Certified correlations of the spin-(½, ½, 1, 1) Heisenberg polyacene strip

Each cell n ∈ ℤ has spins aₙ, bₙ, cₙ and dₙ of lengths ½, ½, 1 and 1 (ħ = 1), and

H = Σₙ [aₙ·cₙ + bₙ·dₙ + cₙ·aₙ₊₁ + dₙ·bₙ₊₁ + 0.75 aₙ·bₙ].

Bound the mean of O = aₙ·cₙ, averaged over n, in every ground state, and then other correlations.

Bounds, including those on probabilities, are rounded outwards (lower ones down, upper ones up). Widths and probabilities come from the printed bounds.

The spectrum of O runs from −1 to 0.5. A matrix-product state of bond dimension χ = 48 has energy at most U = −3.0206 per cell. A ground state of H is a trial state for H + tΣₙO, so if that operator's energy is at least L(t), then t⟨O⟩ ≥ L(t) − U.

For t = 2, that operator is the sum of the translates of

K = 3 a₂·c₂ + b₂·d₂ + c₁·a₂ + d₁·b₂ + 0.75 a₂·b₂.

The lowest sectors of K begin at −4.903 for total spin 0, −4.880 for 1 and −4.832 for 2. So ⟨O⟩ ≥ (−4.903 + 3.0206)/2 ≥ −0.942.

For t = −0.5, take

K = 0.5 a₂·c₂ + b₂·d₂ + c₁·a₂ + d₁·b₂ + 0.75 a₂·b₂.

The lowest sectors of K begin at −2.811 for total spin 0, −2.786 for 1 and −2.735 for 2. So ⟨O⟩ ≤ (−2.811 + 3.0206)/(−0.5) ≤ −0.419.

Averaged over translations, any state's density matrix on the consecutive sites a₁, b₁, c₁, d₁, a₂, b₂, c₂, d₂, a₃ (written a₁…a₃) has equal marginals on its first and last five spins. Minimizing the energy over all such matrices, at round values of t picked with hindsight from the optimization below, gives:

t | L(t) | ⟨O⟩
−1 | −2.596 | ≤ −0.424
−0.5 | −2.784 | ≤ −0.473
−0.2 | −2.9688 | ≤ −0.259
0.5 | −3.504 | ≥ −0.967
1 | −3.933 | ≥ −0.913
2 | −4.851 | ≥ −0.916

With t optimized for each side, and shown rounded, the interval closes as follows. Each row rests on separate certificates, which are not printed. Widths are fractions of the operator's spectral range.

best cluster tried of each length, by L(0) | L(0) | best t (lower, upper) | ⟨O⟩ | width | time
c₁…d₂ | −3.141 | 1.6, −0.674 | −0.931 to −0.460 | 31% | 0.3 s
b₁…d₂ | −3.126 | 1.59, −0.653 | −0.930 to −0.463 | 31% | 0.5 s
a₁…d₂ | −3.126 | 1.58, −0.654 | −0.926 to −0.463 | 31% | 0.7 s
a₁…a₃ | −3.111 | 1.31, −0.609 | −0.909 to −0.481 | 29% | 3 s

Without any U, a₁…a₃ allows −1 to 0.5; with U = −2.187 (χ = 1), −1 to 0.341; with U = −2.6 (χ = 2), −1 to −0.017; with U = −3.001 (χ = 4), −0.923 to −0.450; with U = −3.0114 (χ = 8), −0.916 to −0.466.

The same method bounds other means. The last two columns, from the density matrix that gives L(0) and from the trial state, are uncertified.

operator | spectral range | proved on a₁…a₃ | width | at L(0) | trial state
aₙ·cₙ | 1.5 | −0.909 to −0.481 | 29% | −0.736 | −0.717
aₙ·bₙ | 1 | −0.352 to −0.027 | 33% | −0.205 | −0.202
bₙ·cₙ | 1.5 | 0.009 to 0.489 | 32% | 0.403 | 0.368
cₙ·dₙ | 3 | −1.414 to 0.045 | 49% | −1.092 | −0.932
(cₙ·dₙ)² | 3 | 1.251 to 2.576 | 44% | 2.082 | 1.936
bₙ·aₙ₊₁ | 1 | −0.288 to 0.013 | 30% | −0.157 | −0.140
dₙ·cₙ₊₁ | 3 | −1.405 to 0.108 | 50% | −1.098 | −0.873
aₙ·aₙ₊₁ | 1 | 0.114 to 0.25 | 14% | 0.223 | 0.188
cₙ·cₙ₊₁ | 3 | 0.639 to 1 | 12% | 0.978 | 0.870

These averages over n have consequences. The spins aₙ and cₙ add up to ½ with mean probability 65.4 to 94.0%. The signs of ⟨cₙ·dₙ⟩, ⟨bₙ·aₙ₊₁⟩ and ⟨dₙ·cₙ₊₁⟩ stay open.